Order of two Bloch levels at Γ in a simple cubic lattice with space group P4₃32

A particle in the infinite continuum has H = −∇² + V, with

V = 0.3 C₁ + C₂
C₁ = sin(x + y) + sin(x − y) + cyclic
C₂ = cos x cos y cos z + sin x sin y sin z

Lengths are in units of a/2π and energies of (2πħ/a)²/2m, for a cube of side a. Reciprocal vectors G = (h, j, l) have integer entries, and |G|² = h² + j² + l².

At Bloch vector k = (0, 0, 0), sector A is odd under (x, y, z) → (−x + π, −y, z + π) and (z + π/2, y + 3π/2, −x + 3π/2). Sector B is even under (−z + 3π/2, y + π/2, x + 3π/2), and odd under (−x + π, −y, z + π). Bound their lowest levels, E_A and E_B, and Δ = E_B − E_A. “+ cyclic” adds the two images, under x → y → z → x, of all the terms before it in its sum.

Bounds are rounded outwards (lower ones down, upper ones up). Percentages, and bounds on Δ for this V, come from the printed numbers.

Term by term V ≥ −(0.3×6 + 1×2) = −3.8, and subdividing the cell proves V ≥ v = −1.38.

Sector A has symmetrized waves of kinetic energy 1, 2, 2, …, of which 13 are needed.

function | kinetic energy t | mean square
f₁ = cos x + sin z | 1 | 1
f₂ = sin x sin y + cos y cos z | 2 | 1/2
f₃ = sin x cos z | 2 | 1/4
f₄ = cos x sin y cos z + sin x cos y sin z | 3 | 1/4
f₅ = sin 2y | 4 | 1/2
f₆ = sin 2x cos y + sin y sin 2z | 5 | 1/2
f₇ = cos 2x sin z − cos x cos 2z | 5 | 1/2
f₈ = cos x cos 2y − cos 2y sin z | 5 | 1/2
f₉ = cos 2x cos y cos z − sin x sin y cos 2z | 6 | 1/4
f₁₀ = sin 2x sin y sin z + cos x cos y sin 2z | 6 | 1/4
f₁₁ = cos 2x sin 2y − sin 2y cos 2z | 8 | 1/2
f₁₂ = sin 2x sin 2y cos z + sin x sin 2y sin 2z | 9 | 1/4
f₁₃ = cos 2x cos 2y sin z + cos x cos 2y cos 2z | 9 | 1/4

C₁f₁ = f₁ + 2 f₄ + f₆ + f₇
C₂f₁ = (1/2) f₂ + (1/2) f₉ + (1/2) f₁₀
Vf₁ = 0.3 f₁ + 0.5 f₂ + 0.6 f₄ + 0.3 f₆ + 0.3 f₇ + 0.5 f₉ + 0.5 f₁₀
C₁f₂ = 2 f₃ + f₅ + f₁₀ − (1/2) f₁₁
C₂f₂ = (1/4) f₁ − (1/4) f₇ + (1/4) f₈ + (1/4) f₁₂ + (1/4) f₁₃
Vf₂ = 0.25 f₁ + 0.6 f₃ + 0.3 f₅ − 0.25 f₇ + 0.25 f₈ + 0.3 f₁₀ − 0.15 f₁₁ + 0.25 f₁₂ + 0.25 f₁₃

So f₁ has energy θ = 1 + 0.3 = 1.3, and squared couplings (after normalization) w₂ = 0.5²/2 = 0.125, w₄ = 0.6²/4 = 0.09, w₆ = 0.3²/2 = 0.045, w₇ = 0.3²/2 = 0.045, w₉ = 0.5²/4 = 0.0625 and w₁₀ = 0.5²/4 = 0.0625. Orthogonal to f₁ and f₂, H ≥ t + v ≥ 2 − 1.38 = 0.62. So E = 0.474 is a lower bound if the Schur complement of H − E on f₁ and f₂ is nonnegative. Each other function lowers that by at most the product of its couplings over t + v − E, which leaves [[a, b], [b, c]], with
a = 0.826 − 0.09/1.146 − 0.09/3.146 − 0.125/4.146 ≥ 0.6887
c = 0.763 − 0.09/0.146 − 0.045/2.146 − 0.0625/3.146 − 0.0225/4.146 − 0.01125/6.146 − 0.03125/7.146 ≥ 0.094
|b| = |0.25 + 0.0375/3.146 − 0.0375/4.146| ≤ 0.2529
As a > 0 and ac ≥ b², E_A ≥ 0.474. From above, f₁ + u f₂ has energy (1.3 + 0.5 u + u²)/(1 + 0.5 u²), and u = −0.59 gives E_A ≤ 1.153.

Sector B starts at t = 1, 2, 3, …, of which twelve are needed.

function | t | mean square
g₁ = cos x − sin z | 1 | 1
g₂ = sin x sin y − cos y cos z | 2 | 1/2
g₃ = cos x sin y cos z − sin x cos y sin z | 3 | 1/4
g₄ = sin 2x cos y − sin y sin 2z | 5 | 1/2
g₅ = cos 2x sin z + cos x cos 2z | 5 | 1/2
g₆ = cos x cos 2y + cos 2y sin z | 5 | 1/2
g₇ = cos 2x cos y cos z + sin x sin y cos 2z | 6 | 1/4
g₈ = sin 2x sin y sin z − cos x cos y sin 2z | 6 | 1/4
g₉ = sin x cos 2y cos z | 6 | 1/8
g₁₀ = cos 2x sin 2y + sin 2y cos 2z | 8 | 1/2
g₁₁ = sin 2x sin 2y cos z − sin x sin 2y sin 2z | 9 | 1/4
g₁₂ = cos 2x cos 2y sin z − cos x cos 2y cos 2z | 9 | 1/4

C₁g₁ = −g₁ + 2 g₃ + g₄ + g₅
C₂g₁ = −(1/2) g₂ + (1/2) g₇ + (1/2) g₈
Vg₁ = −0.3 g₁ − 0.5 g₂ + 0.6 g₃ + 0.3 g₄ + 0.3 g₅ + 0.5 g₇ + 0.5 g₈
C₁g₂ = g₈ − 2 g₉ − (1/2) g₁₀
C₂g₂ = −(1/4) g₁ − (1/4) g₅ − (1/4) g₆ + (1/4) g₁₁ + (1/4) g₁₂
Vg₂ = −0.25 g₁ − 0.25 g₅ − 0.25 g₆ + 0.3 g₈ − 0.6 g₉ − 0.15 g₁₀ + 0.25 g₁₁ + 0.25 g₁₂

Here θ = 1 − 0.3 = 0.7, and w₂ = 0.5²/2 = 0.125, w₃ = 0.6²/4 = 0.09, w₄ = 0.3²/2 = 0.045, w₅ = 0.3²/2 = 0.045, w₇ = 0.5²/4 = 0.0625 and w₈ = 0.5²/4 = 0.0625. Keeping g₁ and g₂, with E = 0.477 below 3 − 1.38:
a = 0.223 − 0.09/1.143 − 0.09/3.143 − 0.125/4.143 ≥ 0.0854
c = 0.7615 − 0.0625/3.143 − 0.0675/4.143 − 0.01125/6.143 − 0.03125/7.143 ≥ 0.7191
|b| = |−0.25 + 0.0375/3.143 − 0.0375/4.143| ≤ 0.2472
As a > 0 and ac ≥ b², E_B ≥ 0.477. From above, g₁ + u g₂ has energy (0.7 − 0.5 u + u²)/(1 + 0.5 u²), and u = 0.36 gives E_B ≤ 0.611.

So far −0.676 ≤ Δ ≤ 0.137, which leaves the order open. Now let P project on a sector's n functions of least kinetic energy, listed above or not. Ritz's upper bound ignores the rest. Schur's lower bound keeps the couplings to them, but lowers V to −1.38 among them. Aronszajn's lowers W = V + 1.38 ≥ 0 to WP(PWP)⁻¹PW, and also bounds the second level, which Temple's inequality needs.

sector | n | Ritz (upper) | Schur | Aronszajn | Temple | (upper − best lower)/splitting | time
A | 1 | 1.30 | 0.44 | 0.52 | no bound | 160% | 5 ms
A | 3 | 1.12 | 0.93 | 0.95 | 0.35 | 35% | 5 ms
A | 8 | 1.030 | 1.013 | 1.014 | 0.909 | 3.3% | 5 ms
A | 20 | 1.01791 | 1.01747 | 1.01748 | 1.01100 | 0.088% | 6 ms
A | 44 | 1.0175252 | 1.0175226 | 1.0175226 | 1.0174484 | 0.00053% | 10 ms
B | 1 | 0.70 | 0.24 | 0.33 | −1.12 | 76% | 5 ms
B | 3 | 0.576 | 0.515 | 0.519 | 0.412 | 12% | 4 ms
B | 9 | 0.5317 | 0.5297 | 0.5298 | 0.5224 | 0.39% | 5 ms
B | 20 | 0.53030 | 0.53004 | 0.53005 | 0.52841 | 0.051% | 6 ms
B | 44 | 0.53007053 | 0.53007020 | 0.53007021 | 0.53006614 | 6.6×10⁻⁵% | 10 ms

Hence −0.48745499 ≤ Δ ≤ −0.48745207, and B is lower. Among all the levels at this k (uncertified), E_A is shared by bands 5 to 7 and E_B is shared by bands 2 to 4.

First-order perturbation theory gives Δ = −0.6. Second order gives 1.3 − 0.125/1 − 0.09/2 − 0.09/4 − 0.125/5 ≈ 1.0825 for A, which is provably too high, by about 13% of |Δ|. For B it gives 0.7 − 0.125/1 − 0.09/2 − 0.09/4 − 0.125/5 ≈ 0.4825, which is provably too low, by about 9.8% of |Δ|.

By Hellmann–Feynman, ⟨C⟩ is a level's slope in that term's amplitude. The means in the converged states are uncertified, and the last column is proved.

term | mean in f₁ | in state A | in g₁ | in state B | Δ without the term
C₁ | 1 | 0.03 | −1 | −1.29 | [−0.000001, 0.000001]
C₂ | 0 | −0.33 | 0 | −0.21 | [−0.585, −0.584]